A particle in a polyomino of 19 squares

· · · · · · A ·
· · · · · B C ·
· · D E F G H I
· J K L M N · ·
O P Q R S · · ·

A to S are unit squares. Bound the lowest eigenvalue λ of the continuum −∇² in the lettered region, with ψ = 0 on its walls. Then bound the probabilities of some well-occupied squares.

Bounds, including those on probabilities, are rounded outwards (lower ones down, upper ones up). Gaps and the probabilities' ranges come from the printed bounds.

Enlarging the region lowers λ, so the enclosing 8×5 box gives λ ≥ π²(1/64 + 1/25) ≥ 0.5489. Rounding it into a disc of the same area 19 also lowers it (Faber–Krahn), so λ ≥ 2.4048²π/19 ≥ 0.9562. Along a wall-to-wall chord of length ℓ, the kinetic energy is at least π²/ℓ² per unit probability. Summed over the axis-parallel chords through a point, 1/ℓ² is 1/36 + 1/9 = 5/36 in D, E, F, G and H; 1/25 + 1/9 = 34/225 in K, L, M, N, Q, R and S; 1/25 + 1/4 = 29/100 in J and P; 1/9 + 1/4 = 13/36 in B and C; 1/36 + 1 = 37/36 in I; 1/25 + 1 = 26/25 in O; and no less in A. So λ ≥ 5π²/36 ≥ 1.370.

The inscribed 3×3 rectangle DEFKLMQRS gives λ ≤ 2π²/9 ≤ 2.194. A better trial state mixes the normalized ground states of four rectangles, each extended by zero: u₁ on DEFKLMQRS (3×3, level 2.194), u₂ on DEFGKLMN (4×2, level 3.085), u₃ on JKLMPQRS (4×2, level 3.085) and u₄ on JKLMN (5×1, level 10.27). Where they overlap, (∫uᵢuⱼ, ∫∇uᵢ·∇uⱼ) is (0.722, 1.24) for u₁u₂ and u₁u₃; (0.649, 0.967) for u₁u₄; (0.240, −0.533) for u₂u₃; (0.559, 1.59) for u₂u₄ and u₃u₄. These are rounded to the safe side, and ψ = 9u₁ + 10u₂ + 10u₃ − u₄ has ∫ψ² ≥ 555.878 and ∫|∇ψ|² ≤ 1063.778, so λ ≤ 1.914.

Hersch's method gives each shared edge its own number p, and adds p∫ψ² over that edge to the energy on one side and −p∫ψ² on the other, which changes nothing in total. Each square then separates into intervals with these Robin coefficients at their ends (∞ at walls), and λ is at least the lowest square's level. The table gives each interval's two coefficients and its ground state, with rounded constants and coordinates measured within the square, and adds up the exact levels, each rounded down.

square | x ends: ground state | y ends: ground state | level ≥
A | (∞, ∞): sin(πx) | (−2.88, ∞): sinh(2.86(1−y)) | 9.869 − 8.187 = 1.682
B | (∞, 0.45): sin(1.81x) | (−1.49, ∞): sinh(1.27(1−y)) | 3.290 − 1.623 = 1.667
C | (−0.45, ∞): sin(1.22(1−x)) | (−0.65, 2.88): sin(0.452(1−y) + 0.16) | 1.479 + 0.204 = 1.683
D | (∞, −0.39): sin(1.27x) | (−0.98, ∞): sin(0.244(1−y)) | 1.622 + 0.059 = 1.681
E | (0.39, 0.18): cos(0.731x − 0.49) | (−0.59, ∞): sin(1.06(1−y)) | 0.534 + 1.133 = 1.667
F | (−0.18, 0.27): cos(0.200x + 0.73) | (−0.38, ∞): sin(1.28(1−y)) | 0.040 + 1.645 = 1.685
G | (−0.27, 1.45): sin(0.748(1−x) + 0.48) | (0.1, 1.49): cos(1.05y − 0.095) | 0.559 + 1.105 = 1.664
H | (−1.45, 2.88): sinh(1.39(1−x) + 0.53) | (∞, 0.65): sin(1.90y) | −1.928 + 3.611 = 1.683
I | (−2.88, ∞): sinh(2.86(1−x)) | (∞, ∞): sin(πy) | −8.187 + 9.869 = 1.682
J | (∞, −1.4): sinh(1.14x) | (0.27, ∞): sin(1.73(1−y)) | −1.301 + 2.978 = 1.677
K | (1.4, −0.36): sin(0.629x + 0.42) | (0.49, 0.98): cos(1.13y − 0.41) | 0.395 + 1.268 = 1.663
L | (0.36, 0.26): cos(0.766x − 0.44) | (0.6, 0.59): cos(1.04y − 0.52) | 0.587 + 1.080 = 1.667
M | (−0.26, 1.19): sin(0.686(1−x) + 0.52) | (1.04, 0.38): cos(1.09y − 0.76) | 0.470 + 1.197 = 1.667
N | (−1.19, ∞): sinh(0.769(1−x)) | (∞, −0.1): sin(1.50y) | −0.593 + 2.263 = 1.670
O | (∞, −2.88): sinh(2.86x) | (∞, ∞): sin(πy) | −8.187 + 9.869 = 1.682
P | (2.88, −0.84): sinh(0.477x + 0.17) | (∞, −0.27): sin(1.38y) | −0.228 + 1.896 = 1.668
Q | (0.84, −0.27): sin(0.536x + 0.57) | (∞, −0.49): sin(1.18y) | 0.287 + 1.382 = 1.669
R | (0.27, 0.32): cos(0.749x − 0.35) | (∞, −0.6): sin(1.05y) | 0.561 + 1.108 = 1.669
S | (−0.32, ∞): sin(1.34(1−x)) | (∞, −1.04): sinh(0.348y) | 1.783 − 0.121 = 1.662

Hence λ ≥ 1.662, set by S. Subdividing tightens this. Each row below uses the optimal p on its grid for the lower bound, and Rayleigh–Ritz with piecewise biquadratic functions for the upper one. Graded parts grow as 1:3:5:… from both ends.

parts per side | numbers p | functions | lower | upper | gap/upper | time
1 | 25 | 51 | 1.669 | 1.782 | 6.3% | 10 ms
2 equal | 126 | 253 | 1.718 | 1.771 | 3.0% | 30 ms
4 equal | 556 | 1113 | 1.743 | 1.767 | 1.4% | 70 ms
8 equal | 2328 | 4657 | 1.754 | 1.765 | 0.62% | 0.3 s
8 graded | 2328 | 4657 | 1.7585 | 1.7642 | 0.32% | 0.3 s
16 graded | 9520 | 19041 | 1.7623 | 1.7640 | 0.096% | 1.6 s

The certificate's 1.662 closes 74% of the gap between the chords' 1.370 and the upper bound 1.7640.

Add a potential ±v where the ground state has probability P. As a trial state it gives λ(±v) ≤ λ ± vP, so with λ ≤ 1.7640, Hersch's lower bounds on λ(+v) and λ(−v) confine P.

place | v | λ(+v) ≥ | λ(−v) ≥ | proved range of P | best trial state
L | 0.2 | 1.8171 | 1.7036 | 26.5% to 30.2% | 28.4%
M | 0.2 | 1.7904 | 1.7302 | 13.2% to 16.9% | 15.0%
K | 0.2 | 1.7887 | 1.7319 | 12.3% to 16.1% | 14.2%
E | 0.5 | 1.8045 | 1.7129 | 8.1% to 10.3% | 9.2%